A random-field ferromagnet on the square lattice, repeating every 20 sites

The infinite square lattice consists of the integer points (x, y), with metric R² = x² + y². Spins σ = ±1 have H = −Σ J σσ′ − Σ η σ, with bonds on the pairs at R² = 1. The couplings have periods (5,0) and (0,4). Counting x from 0 along each row, the rows y = 0 to 3 of a cell are abcde, fghij, klmno, pqrst. Two letters name a bond, which may cross into the next cell. Unless listed, J = 1 and η = 0.

Sample 1: η = −1 on l, t; η = 1 on j, r; η = −2 on d; η = 2 on g, h; η = −3 on c, f, k; η = 3 on b; η = 4 on p.
Sample 2: η = −1 on f, r; η = 1 on n, p; η = −2 on q; η = 2 on d, j, o, t; η = −3 on k; η = −4 on c, h, m; η = 4 on e, g.
Sample 3: η = −4 on i, j, r; η = 4 on e, t.
Sample 4: η = −1 on h, q; η = 1 on r, t; η = −2 on c, f, i, s; η = 2 on a, p; η = −3 on o; η = −4 on j, l; η = 4 on e, k.

Bound each sample's ground-state energy per cell, E₀, over all configurations of the infinite lattice.

Per cell, E = −S + 2W, where S is the sum of the strengths |J| and |η|, and W is that sum over the broken (positive) terms. A path of bonds between opposite fields, written [a…b], must break a bond or an end's field. If such paths are weighted so that those through each term add to at most its strength, their total weight is at most W. Those tried here repeat no letter and have at most 6 terms.

Sample 1 has S = 66. Its shortest candidates have 3 terms ([bc], [ch], [cr], [fg], [fj], [gl], [kp], [pt]), and the best weights give W ≥ 8. Breaking bc, ch, cr, fg, fj, gl, kp, pt in every cell would pay for these, but gives [bql] no break. Allowing up to 4, 5 terms (37, 90 candidates) gives 11, 13.
The certificate puts weight 1 on [bc], [ch], [fg], [fj], [gl], [kp], [baf], [dih], [rst], [bqlk], [crqp], [deap], [kotp]. So E₀ ≥ −66 + 2·13 = −40.
Setting σ = +1 on the whole cell breaks c, d, f, k, l, t (a single letter is a field), so W = 13 and E₀ = −40. The shortest paths proved 62% of W. A ground state can break terms with spare strength only at zero density, and here these are bg, cd, ds, ej, et, fk, gh, hm, ij, in, jo, lm, mn, mr, no, ns.

Sample 2 has S = 77. Its shortest candidates have 3 terms ([cd], [fg], [fj], [gh], [ko], [kp], [mn], [pq]), and the best weights give W ≥ 6. Breaking cd, gh, ko, mn, f, p in every cell would pay for these, but gives [cbg] no break. Allowing up to 4, 5 terms (41, 143 candidates) gives 12, 13.
The certificate puts weight 1 on [cd], [fg], [gh], [ko], [mn], [pq], [cbg], [dsr], [glm], [hij], [jfk], [kpt], [eabq]. So E₀ ≥ −77 + 2·13 = −51.
Setting σ = +1 only on d, e, g, i, j, n, o, s, t breaks ae, bg, cd, fg, fj, gh, gl, hi, ko, mn, pt, rs, p, so W = 13 and E₀ = −51. The shortest paths proved 46% of W.

Sample 3 has S = 60. Its shortest candidate has 3 terms ([ej]), and the best weights give W ≥ 1. Breaking ej in every cell would pay for it, but gives [edi] no break. Allowing up to 4, 5 terms (6, 19 candidates) gives 4, 6.
The certificate puts weight 1 on [ej], [edi], [jot], [rst], [eafj], [rqpt]. So E₀ ≥ −60 + 2·6 = −48.
Setting σ = +1 only on e, t breaks ae, de, ej, ot, pt, st, so W = 6 and E₀ = −48. The shortest paths proved 17% of W.

Sample 4 has S = 75. Its shortest candidates have 3 terms ([af], [cr], [ej], [fk], [kl], [ko], [ot], [pq], [qr], [rs], [st]), and the best weights give W ≥ 8. Breaking af, ej, fk, kl, ko, pq, r, t in every cell would pay for these, but gives [abq] no break. Allowing up to 4 terms (43 candidates) gives 11.
The certificate puts weight 1 on [af], [ej], [fk], [kl], [ko], [pq], [rs], [st], [abc], [eto], [edi]. So E₀ ≥ −75 + 2·11 = −53.
Setting σ = +1 only on a, e, k, p, t breaks ab, af, de, ej, fk, kl, ko, ot, pq, st, r, so W = 11 and E₀ = −53. The shortest paths proved 73% of W.

All this took 0.2 s, with the cell's paths already listed.